Two bosons and an impurity in a one-dimensional trap

Two identical bosons A of mass 2 and an atom B of mass 1 move on a continuous line, each in a harmonic trap with ħ = ω = 1. Pairs repel by gδ(x − x′), with g(AA) = 2 and g(AB) = 5. E is the second level of even parity of the internal motion, without the centre of mass's ½.

Bounds are rounded outwards (lower ones down, upper ones up). Gaps come from the printed numbers.

In mass-scaled coordinates this is a plane oscillator, where a pair of reduced mass μ makes a δ line of strength γ = g√μ: 2√1 = 2.0000 for AA and 5√(2/3) = 4.0825 for AB. Each ordering fills a wedge of angle φ, with cos²φ = 1 × (2/3)/2² = 1/6 (65.91°) for AAB and cos²φ = (2/3) × (2/3)/1² = 4/9 (48.19°) for ABA. Free levels are 1, 3, 3, 5, 5, 5, 7, 7, …, and hard cores on all three pairs give 1 + 180°/48.19° in ABA, so 3 ≤ E ≤ 4.736.

In the free states with (2, 0) and (0, 2) quanta along and across AA, √π V = 2.0000 × [[1, 0], [0, 1/2]] + 2 × 4.0825 × [[3/8, 5/24], [5/24, 17/24]] ≈ [[5.062, 1.701], [1.701, 6.784]], with eigenvalues 4.017 and 7.829, so first order estimates 3 + 4.017/√π = 5.266, beyond even the hard-core value.

Weinstein weakens each line by letting it act on only n Hermite modes. With G their free resolvent, each negative eigenvalue of 1/γ + G(ε) is a level lifted above ε. Take ε = 3.31 and the mode exp(−x²/2), which leaves 2.81 for the motion across. On one line G = Γ(−1.155)/2Γ(−0.655) = −0.7908. Between lines √π G = Σⱼ C(2j, j) 4⁻ʲ cos²ʲφ/(2j + 1 − ε):
AA and AB: −1/2.31 − (1/12)/0.31 + (1/96)/1.69 + (5/3456)/3.69 + 0.000211/5.69 + …, so the whole series gives G = −0.3922
AB and the other AB: −1/2.31 − (2/9)/0.31 + (2/27)/1.69 + (20/729)/3.69 + (70/6561)/5.69 + …, so G = −0.6182.
On AA and the normalized sum of the AB modes (whose coupling to AA gains √2), 1/γ + G = [[0.5000 − 0.7908, −0.5547], [−0.5547, 0.2449 − 0.7908 − 0.6182]], with eigenvalues −1.43 and −0.022. Of three free levels under 3.31, one can stay, so E ≥ 3.31. At 3.36, [[−0.154, −0.517], [−0.517, −0.965]] lifts one of three, too few.

Rayleigh–Ritz with polynomials in each wedge's polar coordinates gives upper bounds. Gaps are relative to the shift from 3, about 1.19.
n | trial functions | lower | upper | gap | time
1 | hard cores | 3.31 | 4.74 | 120% | 70 ms
2 | 15 | 4.17 | 4.31 | 12% | 90 ms
4 | 45 | 4.19011 | 4.19039 | 0.024% | 0.099 s
8 | 91 | 4.190312 | 4.190366 | 0.0045% | 0.14 s
16 | 191 | 4.190349 | 4.190366 | 0.0014% | 0.26 s
32 | 305 | 4.1903603 | 4.1903655 | 0.00044% | 0.60 s
So 4.1903603 ≤ E ≤ 4.1903655. Eight modes give 4.028 without AA (whose trial ⟨V⟩ is 0.054) and 3.437 without AB (whose trial ⟨V⟩ is 0.401).

The same methods enclose the other low levels of this symmetry.
level | free | bounds (lower at n = 8) | all cores hard
lowest | 1 | [2.8937, 2.8950] | 1 + 180°/65.91° ≈ 3.731 in AAB
third | 3 | [4.7662, 4.7707] | 3 + 180°/65.91° ≈ 5.731 in AAB
fourth | 5 | [5.575682, 5.575715] | 1 + 360°/65.91° ≈ 6.462 in AAB
fifth | 5 | [6.13055, 6.13075] | 3 + 180°/48.19° ≈ 6.735 in ABA
sixth | 5 | [6.6647, 6.6748] | 5 + 180°/65.91° ≈ 7.731 in AAB

Scaling all couplings:
g(AA), g(AB) | lower at n = 16 | upper
0.2, 0.5 | 3.2161521 | 3.2161551
1, 2.5 | 3.834066 | 3.834098
4, 10 | 4.4422015 | 4.4422051
20, 50 | 4.6733812 | 4.6733818